Quantum Max Cut on a graph with 9 vertices and 14 edges

On 9 qubits, hᵢⱼ = (1 − SWAPᵢⱼ)/2 projects on a singlet. Bound the top eigenvalue λ of Σ hᵢⱼ over the 14 edges 1–2, 1–8, 2–3, 2–6, 2–9, 3–4, 4–5, 4–8, 4–9, 5–6, 6–7, 6–9, 7–8, 8–9.

Bounds are rounded outwards (lower ones down, upper ones up). Percentages come from the printed bounds, and the share of λ that the matching achieves is rounded down.

Any state's score bounds λ from below. A maximum cut, {1,3,5,7,9} | {2,4,6,8}, misses 2–6, 4–8, and scores 12/2 as a product state. Singlets on the matching 2–9, 3–4, 5–6, 7–8 leave 1/4 on the other edges, and score 4 + 10/4 = 6.5.

From above, a star of d edges has Σh ≤ (d+1)/2, so the positive parts of 2⟨h⟩ − 1 form a fractional matching. Its dual, yᵢ + yⱼ ≥ 1 with y = 1 on {2,4,6,8} (0 elsewhere), gives λ ≤ (14 + 4)/2 = 9.

Squares of Hermitian operators are nonnegative, and expand by h² = h and {hᵢⱼ, hᵢₖ} = (hᵢⱼ + hᵢₖ − hⱼₖ)/2. Images are under the 8 symmetries generated by (2 8)(3 7)(4 6) and (1 3)(4 8)(5 7).
  (10 − 5(h₁₂ + h₂₃) − 2h₂₆ − 4h₂₉)² = 100 − 47.5(h₁₂ + h₂₃) − 22h₂₆ − 40h₂₉ − 12.5h₁₃ − 5(h₁₆ + h₃₆) − 10(h₁₉ + h₃₉) − 4h₆₉, weight 2, 4 images
  (3 − 2(h₂₆ + h₂₉ + h₆₉))² = 9 − 6(h₂₆ + h₂₉ + h₆₉), weight 1, 2 images
The weighted sum is ≥ 0, with constant 4×2×100 + 2×9 = 818. Dropping non-edges, each coefficient of −h should reach 95:
  8 edges like 1–2: 2×47.5 = 95
  2–6, 4–8: 2×2×22 + 6 = 94, short by 1 each
  2–9, 4–9, 6–9, 8–9: 2×40 + 2×4 + 6 = 94, short by 1 each
Since h ≤ 1, λ ≤ (818 + 6)/95 < 8.6737.

Diagonalization certifies 7.97455 ≤ λ ≤ 7.97456. Measured from the lower end, the stars are 13% off and these squares 8.8%. At level k of a hierarchy, a semidefinite program finds the best sum of squares of degree-k polynomials in Paulis or swaps:
  Pauli level 1 (8 moments): λ ≤ 11.0001, 38% off
  swap level 1 (67 moments): λ ≤ 8.1185, 1.8% off
  Pauli level 2 (67 moments): λ ≤ 8.0153, 0.51% off
  swap level 1 plus products of two edges (193 moments, 0.1 s): λ ≤ 7.97456, <0.001% off

Uncertified ⟨h⟩ at swap level 1 (in brackets, the top eigenstate), for one edge of each symmetry class: 0.67 (0.67) on 1–2, 0.24 (0.15) on 2–6, 0.56 (0.58) on 2–9.

Total spin 9/2 scores 0. For each lower total spin S, the top eigenvalue, and its bound from swap level 1 with ⟨hS²⟩ = S(S+1)⟨h⟩ imposed:
  S = 7/2, irrep [8,1], dimension 9 − 1 = 8: 3; bound 3.042
  S = 5/2, irrep [7,2], dimension 36 − 9 = 27: x/2 ≈ 5.460, where x³ − 22x² + 147x − 284 = 0; bound 5.576
  S = 3/2, irrep [6,3], dimension 84 − 36 = 48: 6.974; bound 7.301
  S = 1/2, irrep [5,4], dimension 126 − 84 = 42: 7.975; bound 8.113
Only S = 1/2 has a bound reaching λ.

By the printed squares alone, the matching achieves 6.5/8.6737 ≥ 74.9% of λ.